Lowest level of a polyomino of 14 squares with repulsive walls

· · A · ·
B C D · ·
E F G H ·
I J K L M
N · · · ·

In the union of these 14 unit squares, a particle has the energy ∫|∇ψ|² + ∮αψ², so that ∂ψ/∂n + αψ = 0 on the boundary. Here α = 0.5 on every wall. Bound the lowest eigenvalue λ, in the continuum. How does λ respond to a change of one wall?

Bounds are rounded outwards (lower ones down, upper ones up). Gaps come from the printed bounds.

A constant ψ gives λ ≤ (0.5×20)/14 = 5/7. Along a straight run of squares, the energy per unit probability is at least the lowest level of an interval with the same length and end coefficients.

direction | runs | length | α at the ends | level ≥
along x | A, N | 1 | 0.5, 0.5 | 0.9219
along x | BCD | 3 | 0.5, 0.5 | 0.2644
along x | EFGH | 4 | 0.5, 0.5 | 0.1850
along x | IJKLM | 5 | 0.5, 0.5 | 0.1386
along y | ADGK, BEIN | 4 | 0.5, 0.5 | 0.1850
along y | CFJ | 3 | 0.5, 0.5 | 0.2644
along y | HL | 2 | 0.5, 0.5 | 0.4267
along y | M | 1 | 0.5, 0.5 | 0.9219

No square's two runs are cheaper than I's, so slicing gives λ ≥ 0.3236.

From above, try a piecewise bilinear ψ with these corner values:

 ·  ·  6  7  ·  ·
10 14 13 11  ·  ·
14 19 20 15  9  ·
14 19 20 17 11  5
10 13 15 13  9  6
 7  6  ·  ·  ·  ·

Summed over A to N, ∫|∇ψ|² = (192 + 244 + 220 + 264 + 150 + 6 + 106 + 240 + 250 + 196 + 160 + 208 + 132 + 172)/6 = 1270/3 and ∫ψ² = (3174 + 7432 + 9910 + 7962 + 9876 + 13692 + 11716 + 6204 + 7180 + 10198 + 9586 + 5728 + 2226 + 2998)/36 = 53941/18. The integral of ψ² is 2330 where α = 0.5. So λ ≤ 28590/53941 ≤ 0.5301.

Hersch's method gives each shared edge its own number p, and adds p∫ψ² over that edge to the energy on one side and −p∫ψ² on the other, which changes nothing in total. Each square then separates into intervals with these Robin coefficients at their ends (α at walls), and λ is at least the lowest square's level. The table gives each interval's two coefficients and its ground state, with rounded constants and coordinates measured within the square, and adds up the exact levels, each rounded down.

square | x ends: ground state | y ends: ground state | level ≥
A | (0.5, 0.5): cos(0.960x − 0.48) | (−0.601, 0.5): cosh(0.644(1−y) + 1.0) | 0.9219 − 0.4152 = 0.5067
B | (0.5, −0.15): cos(0.496x − 0.79) | (−0.138, 0.5): cos(0.511y + 0.26) | 0.2458 + 0.2609 = 0.5067
C | (0.15, 0.125): cos(0.518x − 0.28) | (−0.156, 0.5): cos(0.488y + 0.31) | 0.2686 + 0.2382 = 0.5068
D | (−0.125, 0.5): cos(0.526x + 0.23) | (−0.213, 0.601): cos(0.479y + 0.42) | 0.2771 + 0.2298 = 0.5069
E | (0.5, −0.162): cos(0.480x − 0.81) | (0.145, 0.138): cos(0.526y − 0.27) | 0.2306 + 0.2764 = 0.5070
F | (0.162, 0.075): cos(0.480x − 0.33) | (0.127, 0.156): cos(0.526y − 0.24) | 0.2306 + 0.2762 = 0.5068
G | (−0.075, 0.337): cos(0.466x + 0.16) | (0.088, 0.213): cos(0.539y − 0.16) | 0.2174 + 0.2900 = 0.5074
H | (−0.337, 0.5): sinh(0.0722(1−x) + 0.15) | (0.076, 0.5): cos(0.716y − 0.11) | −0.0053 + 0.5121 = 0.5068
I | (0.5, −0.195): cos(0.434x − 0.86) | (0.601, −0.145): cos(0.565y − 0.82) | 0.1881 + 0.3192 = 0.5073
J | (0.195, 0.047): cos(0.482x − 0.38) | (0.5, −0.127): cos(0.524y − 0.76) | 0.2321 + 0.2747 = 0.5068
K | (−0.047, 0.257): cos(0.430x + 0.11) | (0.5, −0.088): cos(0.568y − 0.72) | 0.1848 + 0.3226 = 0.5074
L | (−0.257, 0.601): cos(0.412x + 0.56) | (0.5, −0.076): cos(0.581y − 0.71) | 0.1698 + 0.3372 = 0.5070
M | (−0.601, 0.5): cosh(0.644(1−x) + 1.0) | (0.5, 0.5): cos(0.960y − 0.48) | −0.4152 + 0.9219 = 0.5067
N | (0.5, 0.5): cos(0.960x − 0.48) | (0.5, −0.601): cosh(0.644y + 1.0) | 0.9219 − 0.4152 = 0.5067

Hence λ ≥ 0.5067, set by A, B, M and N. Subdividing tightens this. Each row below uses the optimal p on its grid for the lower bound, and Rayleigh–Ritz with piecewise biquadratic functions for the upper one. Graded parts grow as 1:3:5:… from both ends.

parts per side | numbers p | functions | lower | upper | gap/upper | time
1 | 18 | 77 | 0.5070 | 0.5103 | 0.65% | 10 ms
2 equal | 92 | 265 | 0.5084 | 0.5099 | 0.29% | 20 ms
4 graded | 408 | 977 | 0.50925 | 0.50965 | 0.078% | 50 ms
8 graded | 1712 | 3745 | 0.50950 | 0.50961 | 0.022% | 0.2 s
16 graded | 7008 | 14657 | 0.509573 | 0.509601 | 0.0055% | 0.9 s

With a single wall changed, the same two methods give these enclosures of λ, for seven of the twelve walls.

wall | α | lower | upper
bottom of JKLM | 0.5 → 0 | 0.3667 | 0.3669
left of BEIN | 0.5 → 0 | 0.3615 | 0.3616
top of A | 0.5 → 0 | 0.4972 | 0.4974
right of H | 0.5 → 0 | 0.4834 | 0.4835
right of AD | 0.5 → 0 | 0.4510 | 0.4512
top of BC | 0.5 → 0 | 0.4275 | 0.4277
top of M | 0.5 → 0 | 0.4959 | 0.4960